Density-matrix bounds for MgSiH₂ as its Si–H bonds stretch, (6e, 8o)

The model geometry is Cs, with these bond lengths in Å: Mg–Si 2.56; each Si–H 1.55. Angles: H1–Si–H2 91°, H1–Si–Mg 79°. From there Si–H1 and Si–H2 are set to r = 1.3, 1.55, 1.9, 2.2, 2.6, 3.1 and 3.9 Å, the pieces moving rigidly. At each point H is the Coulomb Hamiltonian of 6 electrons in the 8 natural orbitals of a ¹A′ CASSCF/cc-pVDZ solution, with 11 inner orbitals (9 a′, 2 a″) kept full. This finite model is defined by its integrals in double precision, and its lower bounds say nothing about the continuum.

Orbitals at 1.55 Å (Cs labels; main atomic weights; outer means beyond the valence shells):
1 (a′): σ(Si–H); H 1s 49%, Si 3p 45%
2 (a″): σ(Si–H); H 1s 59%, Si 3p 39%
3 (a′): σ(Mg–Si); Mg 3s 51%, Si 3p 32%
4 (a′): σ*(Mg–Si); Si 3p 57%, Mg 3s 25%
5 (a″): σ*(Si–H); Si 3p 55%, H 1s 39%
6 (a′): σ*(Si–H); H 1s 45%, Si 3p 35%
7 (a′): partly outer
8 (a″): outer

E(r) is H's lowest singlet eigenvalue, in millihartree (mEh) from −489.626 hartree. The correlation energy will mean its depth below the restricted Hartree–Fock solution of H that is reached from Φ, the closed-shell determinant of these orbitals with most weight in that state. How do the lower bounds hold up along this path, and do MP2 or coupled cluster fall below them?

Energy bounds are rounded outwards (lower ones down, upper ones up), and MP2, CCSD and CCSD(T) energies towards E. The bounds' gaps, and the percentages that follow, come from the printed numbers.

⟨H⟩ is linear in the one- and two-electron density matrices (the moments), so its minimum under conditions that every state obeys is a lower bound, here certified in interval arithmetic. The minimizing moments are called the optimum. With annihilators a, occupations n = a†a and their total N, ⟨B†B⟩ ≥ 0 for any linear combination B of monomials aa (D), a†a† (Q) or a†a (G). For aaa (T1) or a†aa (T2), the three-electron terms cancel in ⟨B†B + BB†⟩ ≥ 0. The moments are spin-invariant, and obey the sum rules ⟨X(N − 6)⟩ = ⟨XS_z⟩ = 0 for X = 1 or a†a.

Full CI gives the trial state Ψ (¹A′), which is numerically exact, so the gaps below are the lower bounds' own slack.
r | natural occupations | weight of Φ | correlation energy | E ≤
1.3 Å | 1.98 1.97 1.83 0.17 0.02 0.01 0.01 0.01 | 0.89 | 67.5 | −22.280
1.55 Å | 1.97 1.96 1.84 0.16 0.02 0.02 0.01 0.01 | 0.89 | 72.5 | −72.587
1.9 Å | 1.94 1.93 1.84 0.15 0.06 0.06 0.02 0.01 | 0.86 | 86.3 | −40.838
2.2 Å | 1.89 1.89 1.83 0.15 0.10 0.10 0.02 0.02 | 0.82 | 103 | 5.032
2.6 Å | 1.83 1.78 1.78 0.21 0.21 0.15 0.02 0.02 | 0.72 | 133 | 58.691
3.1 Å | 1.81 1.57 1.57 0.42 0.42 0.17 0.02 0.02 | 0.55 | 182 | 101.052
3.9 Å | 1.78 1.22 1.21 0.78 0.77 0.20 0.02 0.02 | 0.29 | 278 | 123.134

Lower bounds, with each gap as a share of the correlation energy:
r | DQ | DQG | DQG+T1 | DQG+T1+T2
1.3 Å | −153.0 (194%) | −28.46 (9.2%) | −25.71 (5.1%) | −22.397 (0.17%)
1.55 Å | −218.8 (202%) | −79.24 (9.2%) | −76.34 (5.2%) | −72.724 (0.19%)
1.9 Å | −224.6 (213%) | −50.11 (11%) | −46.12 (6.1%) | −41.172 (0.39%)
2.2 Å | −196 (195%) | −5.05 (9.8%) | −0.62 (5.5%) | 4.487 (0.53%)
2.6 Å | −187 (185%) | 47.37 (8.5%) | 52.03 (5.0%) | 57.740 (0.72%)
3.1 Å | −215 (174%) | 88.26 (7.0%) | 92.94 (4.5%) | 99.597 (0.80%)
3.9 Å | −257 (137%) | 113.25 (3.6%) | 116.64 (2.3%) | 122.051 (0.39%)
mean seconds | 0.4 | 0.6 | 1.4 | 9.9

Next is the DQG optimum, uncertified. An eigenvalue is the least value of a condition's mean square over B with coefficients of norm 1 (– if above −10⁻⁵).
r | DQG gap | largest difference from Ψ's occupations | T1 eigenvalue | T2 eigenvalue | gap closed by T1
1.3 Å | 6.18 | 0.0054 | −0.0044 | −0.0070 | 44%
1.55 Å | 6.653 | 0.0077 | −0.0051 | −0.0093 | 44%
1.9 Å | 9.272 | 0.018 | −0.0088 | −0.015 | 43%
2.2 Å | 10.082 | 0.022 | −0.013 | −0.024 | 44%
2.6 Å | 11.321 | 0.029 | −0.023 | −0.035 | 41%
3.1 Å | 12.792 | 0.027 | −0.040 | −0.060 | 37%
3.9 Å | 9.884 | 0.054 | −0.065 | −0.10 | 34%

At 1.55 Å, Ψ has the leading weights |22200000⟩ 0.888, |22020000⟩ 0.076, |11201100⟩ 0.0087 (digits are occupations of that point's natural orbitals, in order). The DQG optimum violates T1, for example on orbitals 3 [σ(Mg–Si)], 4 [σ*(Mg–Si)], 5 [σ*(Si–H)] and 7 [partly outer]. Take B₁ = a₇↓a₇↑a₄↑, B₂ = a₅↓a₅↑a₄↑ and B₃ = a₄↑a₃↓a₃↑ (braces are anticommutators).
rounded mean of | Ψ | DQG
{B₁†, B₁} = n₄↑n₇↑n₇↓ + (1−n₄↑)(1−n₇↑)(1−n₇↓) = 1 − n₄↑ − n₇↑ − n₇↓ + n₄↑n₇↑ + n₄↑n₇↓ + n₇↑n₇↓ | 0.9122 | 0.9121
{B₂†, B₂} = n₄↑n₅↑n₅↓ + (1−n₄↑)(1−n₅↑)(1−n₅↓) | 0.9032 | 0.9041
{B₃†, B₃} = n₃↑n₃↓n₄↑ + (1−n₃↑)(1−n₃↓)(1−n₄↑) | 0.0010 | 0.0024
{B₁†, B₂} = [n₄↑ + (1−n₄↑)]a†₇↑a†₇↓a₅↓a₅↑ = a†₇↑a†₇↓a₅↓a₅↑ | 0.0030 | 0.0049
{B₁†, B₃} = [n₄↑ + (1−n₄↑)]a†₇↑a†₇↓a₃↓a₃↑ = a†₇↑a†₇↓a₃↓a₃↑ | −0.0180 | −0.0489
{B₂†, B₃} = [n₄↑ + (1−n₄↑)]a†₅↑a†₅↓a₃↓a₃↑ = a†₅↑a†₅↓a₃↓a₃↑ | −0.0075 | −0.0308
For B = B₁ + B₂ + 18B₃, the last column gives ⟨B†B + BB†⟩ = 0.9121 + 0.9041 + 324×0.0024 + 2×0.0049 − 36×0.0489 − 36×0.0308 = −0.2656, against 1.2274 in Ψ. Alone, this 3×3 block gives E ≥ −79.22, closing 0.3% of the gap.

That optimum also violates T2, for example on orbitals 1, 2 [σ(Si–H)] and 5, 6 [σ*(Si–H)]. Take B₁ = a†₅↓a₆↑a₂↓ and B₂ = a†₆↓a₆↑a₁↓.
rounded mean of | Ψ | DQG
{B₁†, B₁} = n₂↓(1−n₅↓)n₆↑ + (1−n₂↓)n₅↓(1−n₆↑) = n₅↓ − n₂↓n₅↓ + n₂↓n₆↑ − n₅↓n₆↑ | 0.0090 | 0.0105
{B₂†, B₂} = n₁↓n₆↑(1−n₆↓) + (1−n₁↓)(1−n₆↑)n₆↓ | 0.0058 | 0.0017
{B₁†, B₂} = −[n₆↑ + (1−n₆↑)]a†₂↓a†₆↓a₅↓a₁↓ = −a†₂↓a†₆↓a₅↓a₁↓ | −0.0060 | −0.0052
In the last column the cross term's size exceeds the Cauchy–Schwarz limit √(0.0105×0.0017) = 0.0042. For B = B₁ + 2B₂, ⟨B†B + BB†⟩ = 0.0105 + 4×0.0017 − 4×0.0052 = −0.0035, against 0.0082 in Ψ. Alone, this 2×2 block gains next to nothing.

At 3.1 Å, where the DQG gap is largest in mEh, Ψ has the leading weights |22200000⟩ 0.554, |21111000⟩ 0.140, |22020000⟩ 0.064. The DQG optimum violates T2, for example on orbitals 3 [σ(Si–H)] and 4, 5 [σ*(Si–H)]. Take B₁ = a†₄↓a₅↑a₃↑ and B₂ = a†₅↓a₄↑a₃↑.
rounded mean of | Ψ | DQG
{B₁†, B₁} = n₃↑(1−n₄↓)n₅↑ + (1−n₃↑)n₄↓(1−n₅↑) = n₄↓ − n₃↑n₄↓ + n₃↑n₅↑ − n₄↓n₅↑ | 0.148 | 0.169
{B₂†, B₂} = n₃↑n₄↑(1−n₅↓) + (1−n₃↑)(1−n₄↑)n₅↓ | 0.038 | 0.004
{B₁†, B₂} = −[n₃↑ + (1−n₃↑)]a†₅↑a†₅↓a₄↓a₄↑ = −a†₅↑a†₅↓a₄↓a₄↑ | −0.067 | −0.074
In the last column the cross term's size exceeds the Cauchy–Schwarz limit √(0.169×0.004) = 0.026. For B = B₁ + 2B₂, ⟨B†B + BB†⟩ = 0.169 + 4×0.004 − 4×0.074 = −0.111, against 0.032 in Ψ. Alone, this 2×2 block gives E ≥ 88.57, closing 2.4% of the gap.

That optimum also violates T1, for example on orbitals 2 [σ(Si–H)] and 4, 5 [σ*(Si–H)]. Take B₁ = a₄↓a₄↑a₂↑ and B₂ = a₅↓a₅↑a₂↑.
rounded mean of | Ψ | DQG
{B₁†, B₁} = n₂↑n₄↑n₄↓ + (1−n₂↑)(1−n₄↑)(1−n₄↓) = 1 − n₂↑ − n₄↑ − n₄↓ + n₂↑n₄↑ + n₂↑n₄↓ + n₄↑n₄↓ | 0.148 | 0.172
{B₂†, B₂} = n₂↑n₅↑n₅↓ + (1−n₂↑)(1−n₅↑)(1−n₅↓) | 0.037 | 0.008
{B₁†, B₂} = [n₂↑ + (1−n₂↑)]a†₄↑a†₄↓a₅↓a₅↑ = a†₄↑a†₄↓a₅↓a₅↑ | 0.067 | 0.074
In the last column the cross term's size exceeds the Cauchy–Schwarz limit √(0.172×0.008) = 0.037. For B = B₁ − 2B₂, ⟨B†B + BB†⟩ = 0.172 + 4×0.008 − 4×0.074 = −0.092, against 0.028 in Ψ. Alone, this 2×2 block gives E ≥ 88.45, closing 1.5% of the gap.

At 3.9 Å, Ψ has the leading weights |22200000⟩ 0.291, |21111000⟩ 0.200, |22020000⟩ 0.135. The DQG optimum violates T2, for example on orbitals 3 [σ(Si–H)] and 4, 5 [σ*(Si–H)]. Take B₁ = a†₄↓a₅↑a₃↑ and B₂ = a†₅↓a₄↑a₃↑.
rounded mean of | Ψ | DQG
{B₁†, B₁} = n₃↑(1−n₄↓)n₅↑ + (1−n₃↑)n₄↓(1−n₅↑) = n₄↓ − n₃↑n₄↓ + n₃↑n₅↑ − n₄↓n₅↑ | 0.315 | 0.242
{B₂†, B₂} = n₃↑n₄↑(1−n₅↓) + (1−n₃↑)(1−n₄↑)n₅↓ | 0.013 | 0.004
{B₁†, B₂} = −[n₃↑ + (1−n₃↑)]a†₅↑a†₅↓a₄↓a₄↑ = −a†₅↑a†₅↓a₄↓a₄↑ | −0.035 | −0.104
In the last column the cross term's size exceeds the Cauchy–Schwarz limit √(0.242×0.004) = 0.031. For B = B₁ + 2B₂, ⟨B†B + BB†⟩ = 0.242 + 4×0.004 − 4×0.104 = −0.158, against 0.227 in Ψ. Alone, this 2×2 block, the better of two tried, gives E ≥ 113.40, closing 1.5% of the gap.

MP2, CCSD (iterated from the CISD amplitudes) and CCSD(T) are floating-point values for the same H, on the restricted Hartree–Fock solution that Φ relaxes to. A value below a lower bound is marked with the first rung that shows it. Unmarked values lie above E.
r | HOMO–LUMO gap (hartree) | MP2 | CCSD | CCSD(T)
1.3 Å | 0.28 | −0.3 | −21.69 | −22.124
1.55 Å | 0.28 | −49.0 | −72.07 | −72.405
1.9 Å | 0.28 | −12.3 | −39.65 | −40.50
2.2 Å | 0.28 | 42.7 | 7.01 | 5.48
2.6 Å | 0.28 | 113.0 | 62.4 | 58.90
3.1 Å | 0.23 | 184.4 | 106.4 | 97.0 < DQG+T1+T2
3.9 Å | 0.18 | 245.5 | 104.9 < DQG | 72.2 < DQG
CCSD(T) is below this H's exact energy at 3.1 Å and 3.9 Å, at 3.9 Å by at least 122.051 − 72.2 = 49.851 mEh (18% of the correlation energy). CCSD is below this H's exact energy at 3.9 Å, by at least 122.051 − 104.9 = 17.151 mEh (6.2% of the correlation energy).

One point's lower bound and another's upper bound enclose E(3.9 Å) − E(1.55 Å), which the trial energies put at 195.721.
conditions | at least | at most | width over that
DQG | 113.25 − (−72.587) = 185.837 | 123.134 − (−79.24) = 202.374 | 8.4%
DQG+T1 | 116.64 − (−72.587) = 189.227 | 123.134 − (−76.34) = 199.474 | 5.2%
DQG+T1+T2 | 122.051 − (−72.587) = 194.638 | 123.134 − (−72.724) = 195.858 | 0.62%
DQG proves that 1.55 Å is the lowest of these points in this orbital space, whereas DQ cannot rule out 1.3 Å, 1.9 Å, 2.2 Å, 2.6 Å, 3.1 Å or 3.9 Å.